Bounding an observable with 2-RDM conditions: one N=O bond and one N–S σ bond of thionitrous acid with its H–S–N–O dihedral at 0°

Thionitrous acid (HNOS, SMILES SN=O), turned about its S–N bond so that the dihedral H–S–N–O is 0° (from 180°). Bond lengths in Å: S–N 1.68; N–O 1.20. We keep 6 electrons in 6 atom-centred combinations of RHF/6-31G* orbitals, and freeze the other 26. They are 1 = sp(N→O), 2 = sp(O→N), 3 = sp(S→N), 4 = sp(N→S), 5 = p(N), 6 = p(O).

H = Σ h_pq E_pq + ½ Σ (pq|rs)(E_pq E_rs − δ_qr E_ps), where E_pq = a_p†a_q + b_p†b_q, and a and b annihilate up and down electrons. Our bounds are for this finite model, defined by these rounded integrals, with h_pq = h_qp, (pq|rs) = (qp|rs) = (rs|pq) and all others zero. Repulsion integrals under 3 were replaced by their mean field. All energies are in millihartree.
h11 = −3596, h22 = −3599, h33 = −2122, h44 = −3420, h55 = −3105, h66 = −3003, h12 = −781, h13 = −62, h14 = −203, h23 = −39, h24 = −51, h34 = −425, h56 = −172
(11|11) = 973, (11|22) = 636, (11|33) = 340, (11|44) = 735, (11|55) = 728, (11|66) = 481, (22|22) = 1097, (22|33) = 265, (22|44) = 446, (22|55) = 461, (22|66) = 805, (33|33) = 559, (33|44) = 445, (33|55) = 351, (33|66) = 243, (44|44) = 910, (44|55) = 687, (44|66) = 367, (55|55) = 717, (55|66) = 385, (66|66) = 788
(12|12) = 21, (13|13) = 4, (14|14) = 65, (15|15) = 80, (16|16) = 5, (24|24) = 4, (25|25) = 3, (26|26) = 82, (34|34) = 21, (45|45) = 61, (56|56) = 6
(11|12) = 43, (11|13) = 26, (11|14) = 14, (11|23) = −4, (11|24) = 5, (11|34) = −5, (11|56) = 8, (22|12) = 29, (22|13) = 18, (22|14) = 18, (22|23) = −9, (22|24) = −28, (22|34) = −3, (22|56) = 9, (33|13) = −13, (33|14) = 7, (33|24) = 9, (33|34) = 40, (33|56) = −8, (44|13) = 8, (44|14) = 23, (44|24) = 21, (44|34) = 31, (44|56) = −10, (55|12) = 11, (55|13) = 15, (55|23) = −3, (55|24) = 12, (55|34) = 4, (55|56) = −4, (66|12) = 3, (66|13) = 13, (66|14) = 15, (66|23) = −5, (66|24) = −20
(12|14) = 7, (12|56) = 8, (13|14) = −4, (13|34) = −3, (14|24) = −5, (14|34) = 6, (14|56) = 4, (15|16) = 11, (15|25) = 5, (15|26) = 22, (15|35) = 3, (15|45) = 30, (16|25) = 4, (16|26) = 6, (16|45) = 5, (25|26) = 8, (25|45) = 3, (26|45) = 6, (36|45) = 3, (45|46) = −3

We want two-sided bounds on A = d6, the probability that p(O) is doubly occupied, in the lowest singlet. Which conditions matter for it? The variational 2-RDM (two-electron reduced density matrix) lower bound, or bootstrap, is a semidefinite program. Its unknowns are the one- and two-body moments (expectation values), and it minimizes ⟨H⟩ under conditions that the true state meets. The moments that it finds, the minimizer, need not be those of any state. They can be taken real, and averaged over spin rotations and the changes of orbitals' signs that leave H unchanged. We start with the sum rules ⟨N⟩ = 6, ⟨E_pq N⟩ = 6⟨E_pq⟩ and ⟨S²⟩ = 0, and with ⟨O†O⟩ ≥ 0 for every O that removes two electrons (the P condition), adds two (Q) or moves one (G). To bound A, we minimize ⟨A⟩ or ⟨−A⟩ instead, with the ceiling ⟨H⟩ ≤ −13802.05, which is just above the energy of the trial state. At each step we try further conditions, going on to larger ones, up to a limit, if none gains much. We shortlist them by their results, and from that list keep the cheapest that narrows the range at least nine tenths as much as the best. Tables also give the gain in the energy bound.

For orbital 1, say, α1 = a1†a1, β1 = b1†b1, α1′ = 1 − α1, n1 = E11, m1 = 2 − n1, q1 = n1 − 1, S1 is its spin, and s1 and d1 project on single and double occupation. A configuration lists the number of electrons in each orbital. We compare with a trial state, here the lowest singlet eigenvector, at −13802.058. Its main configurations, with their weights rounded down, are 111111 20.8%, 110211 10.5%, 021111 10.3%, 111102 7.8%, 201111 6.0%, 020211 6.0%. Numbers are computed in floating point unless they are called proved. Proved bounds are rounded outwards. Unproved energies and gains can be off by 1 in their last digit, as we round them so that they add up. Working uses the printed numbers, an expectation value given without working uses the unrounded moments, and a 0 may be a small number rounded.

The trial state has ⟨A⟩ = 0.2593. Adding λA to H, made Hermitian, would change its energy by λ⟨A⟩ − ½χλ² to second order, with χ = 0.749 per hartree. So actual states with a small extra energy g can shift ⟨A⟩ by about √(2χg). P, Q and G bound the energy by −13807.785, which is g = 5.735 below the ceiling, and that suggests a range of ±0.0927. Diagonalizing H + λA for all λ shows that actual singlet states within that g shift it by −0.0868 and +0.0975 at most.

Step 1. The range is 0.1676 to 0.3525, a width of 0.1849. We always look at the end that is further from the trial state's value. Here that is the upper end, the minimizer of ⟨−A⟩. We show a few of the moments, rounded, in units of 10⁻⁴. We mostly pick ones that differ a lot from the trial state's, or that A or a test below depends on.
moment | meaning | trial state | minimizer
d6 | p(O) doubly occupied | 2593 | 3525
q5 | excess electrons in p(N) | −1724 | −2863
q6 | excess electrons in p(O) | 1722 | 2856
q4q6 | excess electrons in sp(N→S) times excess electrons in p(O) | 548 | 833
q5q6 | excess electrons in p(N) times excess electrons in p(O) | −3454 | −4192
E21 | an electron from sp(N→O) to sp(O→N) | 9758 | 9759
E65n6 | an electron from p(N) to p(O), times electrons in p(O) | 5711 | 6251
Against the trial state, the minimizer changes the terms of H that move no electrons by −0.37. Among the others, it saves most on moving an electron from sp(N→O) to sp(O→N) (−1.56), then an electron from sp(O→N) to sp(N→S) (−0.85), then a pair from sp(N→O) to sp(N→S) (−0.48).

In the first two steps we search separately for broken equations ⟨[H, E_pq]⟩ = 0, and may reserve a numbered test for one of them, even if other kinds of test promise more. To find the other numbered tests, we scan thousands of simple inequalities at the minimizer, and pick a few that it breaks, favouring short ones with a large estimated gain.

(1) An eigenstate's energy doesn't change to first order when p(O) is rotated into p(N), so ⟨[H, E56]⟩ = 0. We write out the commutator's largest terms, with the moments as plain numbers, and add the others last.
⟨[H, E56]⟩ = ⟨549 E65 − 391 E65n6 − 320 E65m5 + 320 E65q4 + 183 q5 − 183 q6 − 79 E25E62 + …⟩ = 549(0.8987) − 391(0.6251) − 320(0.6247) + 320(0.1684) + 183(−0.2863) − 183(0.2856) − 79(−0.4689) + (−105.26) ≈ −69.92, which is impossible.

(2) X = α3 + α4 − β6 takes integer values, so X(X − 1) ≥ 0.
⟨½X(X − 1)⟩ = ⟨β6 + α3α4 − α3β6 − α4β6⟩ = 6428 + 17 − 2477 − 3971 = −3, which is impossible. The trial state gives 8.4.

Erdahl's T2 condition is ⟨O†O + OO†⟩ ≥ 0 for any sum O of products of a creator followed by two annihilators. The three-body terms cancel.
(3) This tests the amplitude for moving two electrons from sp(S→N) to p(N) and p(O) with the T2 operators u = b4†a3a4, v = b3†a5a6 and w = b6†a3a6, writing (u,v) for ⟨u†v + vu†⟩.
(u,u) = ⟨α3α4β4′ + α3′α4′β4⟩ = ⟨β4 + α3α4 − α3β4 − α4β4⟩ = 5940 + 17 − 2861 − 3094 = 2
(v,v) = ⟨β3′α5α6 + β3α5′α6′⟩ = ⟨β3 − β3α5 − β3α6 + α5α6⟩ = 4074 − 1600 − 2477 + 10 = 7
(w,w) = ⟨α3α6β6′ + α3′α6′β6⟩ = ⟨β6 + α3α6 − α3β6 − α6β6⟩ = 6428 + 2621 − 2477 − 3525 = 3047
(u,v) = 0
(u,w) = ⟨−a4†b6†b4a6⟩ = −157
(v,w) = ⟨−a5†b6†b3a3⟩ = −123
For O = 16u + 8v + w, (O,O) = 256(2) + 64(7) + 3047 + 256(0) + 32(−157) + 16(−123) = −2985, which is impossible. The trial state gives 3139.

T1 is like T2, but for products of three annihilators. Braces limit O to some orbitals. Three sets in braces give the orbitals for each of O's three factors. We can ask that a few orbitals have a positive reduced density matrix, with only the electron numbers and spins that the other orbitals can complete. Its higher moments are new unknowns, shared with any other condition on those orbitals. A triangle inequality says that the probabilities of an occupation pattern on three spin orbitals and of its opposite have a nonnegative sum. The Brillouin conditions are ⟨[H, E_pq]⟩ = 0, which holds in any eigenstate.
A condition's cost is its number of Lagrange multipliers: one for an equation or inequality, and r(r + 1)/2 for each spin block with r rows, which makes 2034 for P, Q and G.
To search for good orbitals for a type of condition, we estimate the gains of many choices for the end that we look at, solve with up to three of the most promising, and list the best for that end. Other candidates may just take the orbitals of a numbered test. In all we solve with 17 conditions, and list 10. From a long list like this one we also drop some at random, but never the best of all for that end.
condition | cost | energy gain | least ⟨A⟩ | greatest ⟨A⟩ | width
(1) alone | 1 | 0.000 | 0.1912 | 0.3218 | 0.1306
(3) with any coefficients | 6 | 0.290 | 0.1698 | 0.3500 | 0.1802
Brillouin conditions | 15 | 0.000 | 0.1956 | 0.3141 | 0.1185
T2 on {5,6}†{3,4}{3,4} | 39 | 0.494 | 0.1715 | 0.3489 | 0.1774
(2) for every choice of orbitals | 60 | 0.008 | 0.1676 | 0.3521 | 0.1845
density matrix of {3,4,6} | 105 | 0.694 | 0.1728 | 0.3458 | 0.1730
T1 on {1,2,3,4} | 220 | 1.262 | 0.1786 | 0.3430 | 0.1644
density matrices of {1,3,4}, {2,3,4} and {3,4,6} | 315 | 1.477 | 0.1790 | 0.3377 | 0.1587
T2 on {3,4,6}†{3,5}{4,6} | 378 | 0.561 | 0.1709 | 0.3466 | 0.1757
all triangle inequalities | 440 | 0.009 | 0.1677 | 0.3521 | 0.1844
The Brillouin conditions close 0% of the energy gap, but 36% of the range. We keep the Brillouin conditions.

Step 2. We look at the lower end, the minimizer of ⟨A⟩.
moment | meaning | trial state | minimizer
d6 | p(O) doubly occupied | 2593 | 1956
s5 | p(N) singly occupied | 6536 | 7406
s6 | p(O) singly occupied | 6536 | 7412
S3·S4 | spin correlation of sp(S→N) and sp(N→S) | −4221 | −4316
E41 | an electron from sp(N→O) to sp(N→S) | 446 | 467

(4) X = −q5 − q6, or 2 less the electrons in p(N) and p(O), takes integer values, so X² ≥ X.
⟨X⟩ = ⟨−q5 − q6⟩ = −(−1343) − 1324 = 19
⟨X²⟩ = ⟨2 − s5 − s6 + 2 q5q6⟩ = 20000 − 7406 − 7412 + 2(−2590) = 2
⟨½X(X − 1)⟩ = ½(2) − ½(19) = −8.5, which is impossible. The trial state gives 9.1.

(5) This tests the amplitude for moving two electrons from sp(S→N) to sp(O→N) and sp(N→S) with the T2 operators u = b4†a3a4, v = b3†a2a4 and w = b6†a3a6.
(u,u) = ⟨α3α4β4′ + α3′α4′β4⟩ = ⟨β4 + α3α4 − α3β4 − α4β4⟩ = 5853 + 17 − 2895 − 2972 = 3
(v,v) = ⟨α2β3′α4 + α2′β3α4′⟩ = ⟨β3 − α2β3 + α2α4 − β3α4⟩ = 4161 − 2214 + 3242 − 2895 = 2294
(w,w) = ⟨α3α6β6′ + α3′α6′β6⟩ = ⟨β6 + α3α6 − α3β6 − α6β6⟩ = 5662 + 2410 − 2204 − 1956 = 3912
(u,v) = ⟨−a2†b4†b3a3⟩ = 82
(u,w) = ⟨−a4†b6†b4a6⟩ = −216
(v,w) = 0
For O = 20u − v + w, (O,O) = 400(3) + 2294 + 3912 − 40(82) + 40(−216) − 2(0) = −4514, which is impossible. The trial state gives 2635.

T2′ extends T2 by letting each of its two squares add its own single annihilators, on any of the same orbitals, to O. Doublet or quartet limits O to that spin. The stability condition is ⟨[O†, [H, O]]⟩ ≥ 0 for every combination O of the E_pq, which keeps N and S and so can't lower the energy.
We solve with 22 conditions, and list 10.
condition | cost | energy gain | least ⟨A⟩ | greatest ⟨A⟩ | width
(5) alone | 1 | 0.342 | 0.1981 | 0.3127 | 0.1146
(4) for every choice of orbitals | 15 | 0.014 | 0.1960 | 0.3141 | 0.1181
quartet T1 on {1,2,4,5,6} | 55 | 0.551 | 0.1978 | 0.3113 | 0.1135
T1 on {1,2,5,6} | 220 | 0.616 | 0.2011 | 0.3118 | 0.1107
quartet T2 on {3,4,5,6} | 300 | 1.249 | 0.2022 | 0.3083 | 0.1061
T2 on {3,4,6}†{2,3}{4,6} | 378 | 0.475 | 0.1984 | 0.3118 | 0.1134
T2′ on {3,4,6} | 606 | 0.442 | 0.1985 | 0.3120 | 0.1135
stability condition | 666 | 0.000 | 0.1956 | 0.3141 | 0.1185
T1 on {1,2,4,5,6} | 875 | 1.965 | 0.2096 | 0.3034 | 0.0938
T2 on {2,3,4,6}†{3,4}{4,5,6} | 1200 | 1.367 | 0.2036 | 0.3068 | 0.1032
We keep T1 on {1,2,4,5,6}.

Step 3. We look at the lower end, the minimizer of ⟨A⟩.
moment | meaning | trial state | minimizer
d6 | p(O) doubly occupied | 2593 | 2096
s5 | p(N) singly occupied | 6536 | 7211
s6 | p(O) singly occupied | 6536 | 7214
S3·S4 | spin correlation of sp(S→N) and sp(N→S) | −4221 | −4275
E41 | an electron from sp(N→O) to sp(N→S) | 446 | 464

(6) This tests the amplitude for moving two electrons from sp(N→O) and sp(O→N) to sp(S→N) and sp(N→S) with the T2 operators u = b4†a3a4, v = b4†a1a2 and w = b5†a3a5.
(u,u) = ⟨α3α4β4′ + α3′α4′β4⟩ = ⟨β4 + α3α4 − α3β4 − α4β4⟩ = 5857 + 17 − 2867 − 3000 = 7
(v,v) = ⟨α1α2β4′ + α1′α2′β4⟩ = ⟨β4 + α1α2 − α1β4 − α2β4⟩ = 5857 + 15 − 2567 − 3277 = 28
(w,w) = ⟨α3α5β5′ + α3′α5′β5⟩ = ⟨β5 + α3α5 − α3β5 − α5β5⟩ = 4295 + 1753 − 1937 − 689 = 3422
(u,v) = ⟨a3†a4†a2a1⟩ = 8
(u,w) = ⟨−a4†b5†b4a5⟩ = 181
(v,w) = 0
For O = 19u − 5v − w, (O,O) = 361(7) + 25(28) + 3422 − 190(8) − 38(181) + 10(0) = −1749, which is impossible. The trial state gives 3317.

We solve with 17 conditions, and list 8.
condition | cost | energy gain | least ⟨A⟩ | greatest ⟨A⟩ | width
(6) alone | 1 | 0.056 | 0.2107 | 0.3034 | 0.0927
T2 on {1,2,3,4}†{3,4}{5,6} | 664 | 0.621 | 0.2148 | 0.2996 | 0.0848
doublet T1 on {3,5}{3,4,5,6}{1,2,3,5,6} | 820 | 0.847 | 0.2161 | 0.2986 | 0.0825
T1 on {1,2,3,4,5} | 875 | 0.903 | 0.2167 | 0.2983 | 0.0816
T1 on {1,3,4,5,6} | 875 | 0.908 | 0.2163 | 0.2976 | 0.0813
T2′ on {3,4,5,6}†{3,4}{2,4,5} | 1695 | 0.663 | 0.2148 | 0.3001 | 0.0853
density matrices of {2,3,4,5} and {3,4,5,6} | 1720 | 1.640 | 0.2217 | 0.2920 | 0.0703
doublet T1 | 2485 | 2.239 | 0.2278 | 0.2871 | 0.0593
We keep doublet T1.

Step 4. We look at the lower end, the minimizer of ⟨A⟩.
moment | meaning | trial state | minimizer
d6 | p(O) doubly occupied | 2593 | 2278
s5 | p(N) singly occupied | 6536 | 6968
s6 | p(O) singly occupied | 6536 | 6968
E41 | an electron from sp(N→O) to sp(N→S) | 446 | 458
E21E65 | electrons from sp(N→O) to sp(O→N) and from p(N) to p(O) | 7798 | 7454

We solve with 8 conditions, and list 7.
condition | cost | energy gain | least ⟨A⟩ | greatest ⟨A⟩ | width
quartet T1 | 210 | 0.036 | 0.2281 | 0.2867 | 0.0586
density matrices of {1,2,3}, {1,2,4}, {1,2,5} and {1,2,6} | 420 | 0.000 | 0.2278 | 0.2871 | 0.0593
all triangle inequalities | 440 | 0.000 | 0.2278 | 0.2871 | 0.0593
quartet T2 on {1,3,4,5,6}†{1,3,4,5}{2,3,4,5} | 1275 | 0.040 | 0.2285 | 0.2870 | 0.0585
density matrices of {1,2,4,6} and {2,4,5,6} | 1720 | 1.079 | 0.2430 | 0.2754 | 0.0324
all of T1 | 2695 | 0.036 | 0.2281 | 0.2867 | 0.0586
T2 on {1,2,3,4,5,6}†{5,6}{1,3,5,6} | 3093 | 0.057 | 0.2299 | 0.2871 | 0.0572
We keep the density matrices of {1,2,4,6} and {2,4,5,6}.

For comparison, we add whole conditions to P, Q and G in place of ours.
condition | cost | energy gap | width | width with the Brillouin conditions too
all of T1 | 2695 | 1.487 | 0.0941 | 0.0586
all of T2′ | 30201 | 0.185 | 0.0340 | 0.0212

For the conditions that we kept, the Lagrange multipliers write A and −A as constants plus terms with nonnegative expectation values (sum-of-squares certificates, too long to print). Rounding them and the trial state, checking in exact arithmetic and rounding the result outwards proves 0.2430 ≤ ⟨A⟩ ≤ 0.2755.